Weighted clusters for the spin-1/2 Heisenberg model in a field on the square lattice, h = 3

Spins 1/2 sit on the infinite square lattice. Its 2D cell has one site (A), and A(1,0) is A shifted by (1,0) cells. Each cell's two bonds are equivalent, with J = 1: A–A(1,0), A–A(0,1).
H = Σ J Sᵢ·Sⱼ − h Σ Sᶻᵢ counts each bond once, with h = 3 and ħ = 1. Bound the ground-state energy per site, e.

Bounds are rounded outwards (lower ones down, upper ones up), and a tiny safety margin can shift even round values. Unless stated otherwise, gaps and percentages come from the printed numbers.

Let c be the mean of ⟨S·S⟩ over the bonds and m that of ⟨Sᶻ⟩ over the sites. Then e = 2c − 3m. Let each bond take the field 0.75 |J| from each end. One bond splits by its total Sᶻ, with levels −0.75, 0.25, −0.5, 1. Term by term, e ≥ −2 × 0.75 = −1.5000.

Any state bounds e from above. These repeat a unit along the given cell vectors, perhaps with commuting or disjoint gates on top, so that interval arithmetic can evaluate them on the infinite lattice.
optimized unit | repeated by | e ≤
two unentangled spins | (1,1) (1,−1) | −1.0625 + 10⁻⁶
two spins with 4 commuting gates exp(−iθSᶻSᶻ), one a bond, in local axes | (1,1) (1,−1) | −1.0899
one 16-site cluster | (4,0) (0,4) | −1.0891
one 16-site cluster joined by three 4-site gates | (4,0) (0,4) | −1.0995

For Anderson's cluster bound, spread one cell's total couplings, 2 for c and −3 for m, over the matching terms in a cluster, to make an operator W. Averaged over its symmetry copies, ⟨W⟩ = e in the ground state, so e ≥ λ for its lowest eigenvalue λ. The weights can be tuned, and other terms added with weights that cancel over equivalent places, since neither changes that average. These are six of 37 clusters tried with tuned weights, each the best trade-off of bound and simplicity in its size range, except IV, picked as a weaker contrast:
I, A with its four neighbours: A, A(1,0), A(−1,0), A(0,1), A(0,−1)
II, A with its four neighbours and two further sites: A, A(−1,0), A(1,0), A(0,1), A(0,−1), A(−1,1), A(−1,−1)
III, a bond with its six neighbours: A, A(1,0), A(−1,0), A(2,0), A(0,1), A(0,−1), A(1,1), A(1,−1)
IV, A with its four neighbours and four further sites: A, A(1,0), A(−1,0), A(0,1), A(0,−1), A(2,0), A(−2,0), A(0,2), A(0,−2)
V, a square with its eight neighbours: A, A(1,0), A(1,1), A(0,1), A(−1,0), A(0,−1), A(2,0), A(1,−1), A(−1,1), A(0,2), A(2,1), A(1,2)
VI, a square with its eight neighbours and two further sites: A, A(1,0), A(1,1), A(0,1), A(−1,0), A(1,2), A(−1,1), A(0,2), A(0,−1), A(2,1), A(2,0), A(1,−1), A(−1,−1), A(2,2)

The table has certified lower bounds on e, with the number of free weights in brackets. The gap is from a row's best bound to the best trial state's energy, relative to that energy's magnitude, 1.0995.
cluster | sites | bonds | equal weights | tuned weights | added pair terms | added three-site terms | gap | seconds
I | 5 | 4 | −1.6501 | −1.2001 (1) | none free | none free | 9.1% | 0.2
II | 7 | 8 | −1.2646 | −1.1504 (8) | −1.1457 (26) | −1.1452 (81) | 4.2% | 0.8
III | 8 | 9 | −1.2959 | −1.1425 (5) | −1.1352 (17) | −1.1341 (50) | 3.1% | 1
IV | 9 | 8 | −1.3296 | −1.1542 (3) | −1.1476 (7) | −1.1476 (15) | 4.4% | 1
V | 12 | 16 | −1.2244 | −1.1269 (3) | −1.1226 (13) | −1.1210 (63) | 2.0% | 6
VI | 14 | 20 | −1.1807 | −1.1242 (8) | −1.1185 (48) | not run | 1.7% | 15
On VI, tuned weights close 70% of the gap from −1.1807 and added pair terms 7.0%. The 8 sites of III beat the 9 of IV by 0.0135.

Number the sites of V from 1 to 12. Each row's terms share its weight evenly.
for | terms | equal weight | mean in a ground state of that W | tuned weight
c | 1–2, 1–4, 2–3, 3–4 | 0.5 | −0.357 | 0.98
c | 1–5, 1–6, 2–7, 2–8, 3–11, 3–12, 4–9, 4–10 | 1 | −0.114 | 0.92
c | 5–9, 6–8, 7–11, 10–12 | 0.5 | 0.137 | 0.1
m | 1, 2, 3, 4 | −1 | 0.118 | −2.26
m | 5, 6, 7, 8, 9, 10, 11, 12 | −2 | 0.441 | −0.74
Equal weights let c be −0.357 on 1–2 but 0.137 on the equivalent 5–9. Tuning gives these two terms the weights 0.25 and 0.025, and both means become −0.094 in a mixture of the tuned W's lowest states. For total Sᶻ = 2, 3, 4, 5, 6, W's lowest levels are −1.1054, −1.1262, −1.1271, −1.1001, −1.0000, and no other sector goes below the least of them. With these rounded weights, interval Cholesky factorization proves W ≥ −1.1272, so e ≥ −1.1272. The table's −1.1269 comes from a separate certificate, with the weights tuned to seven decimals.

That optimum still tells apart operators that the lattice makes equivalent. Added terms equalize the sets (a), (b) and (c) in turn, each the best of up to four tried, using five of the ten further free weights.
set | added terms | mean just before its turn | weight
(a) | SˣSˣ + SʸSʸ on 1–3, 2–4 | 0.147 | −0.17
(a) | SˣSˣ + SʸSʸ on 1–8, 1–9, 2–6, 2–11, 3–7, 3–10, 4–5, 4–12 | 0.151 | −0.07
(a) | SˣSˣ + SʸSʸ on 5–6, 7–8, 9–10, 11–12 | 0.169 | 0.24
(b) | SˣSˣ + SʸSʸ on 1–2, 1–4, 2–3, 3–4 | −0.167 | −0.6
(b) | SˣSˣ + SʸSʸ on 1–5, 1–6, 2–7, 2–8, 3–11, 3–12, 4–9, 4–10 | −0.166 | 0.86
(b) | SˣSˣ + SʸSʸ on 5–9, 6–8, 7–11, 10–12 | −0.170 | −0.26
(c) | SˣSˣ + SʸSʸ on 1–11, 1–12, 2–9, 2–10, 3–5, 3–6, 4–7, 4–8 | −0.141 | 0.11
(c) | SˣSˣ + SʸSʸ on 5–8, 5–10, 6–7, 6–9, 7–12, 8–11, 9–12, 10–11 | −0.148 | −0.11
The five earlier weights are now 1.31, 0.51, 0.18, −2.51, −0.49. With this rounding, W ≥ −1.1233, so e ≥ −1.1233, a gain of 0.0039. With unrounded weights, the three steps bring 72%, 17% and 11% of the gain. The table's −1.1226 comes from a separate certificate, with all 13 free weights tuned to seven decimals.

The best lower bound is the table's entry for VI with added pair terms, whose certificate isn't printed. So −1.1185 ≤ e ≤ −1.0995, which is 0.0370 to 0.0560 below the unentangled state's −1.0625. Diagonalizing 16 sites with periods (4,0) (0,4) gives an uncertified −1.1166.
uncertified mean | optimum of cluster VI | best trial state | difference × coefficient in e
c | −0.0988 | −0.0706 | 0.0564
m | 0.3070 | 0.3195 | −0.0375
The last column adds up to 0.0189, which differs from cluster VI's gap of 0.0190 owing to rounding.

Retuning cluster V, without added terms, at other values of h gives these bounds, beside its uncertified means:
h | e ≥ | c | m
0 | −0.7234 | −0.36 | 0.00
1 | −0.7575 | −0.34 | 0.08
2 | −0.8859 | −0.27 | 0.17
4 | −1.5001 | 0.16 | 0.46
5 | −2.0001 | 0.25 | 0.50
7 | −3.0001 | 0.25 | 0.50
Used as a trial state at another h, the original ground state has energy e + (−m)(h − 3), which can't be below that row's bound. Since e ≤ −1.0995, h = 4 gives m ≤ (−1.5001 + 1.0995)/(−1) ≤ 0.401 and h = 2 gives m ≥ (−0.8859 + 1.0995)/1 ≥ 0.213.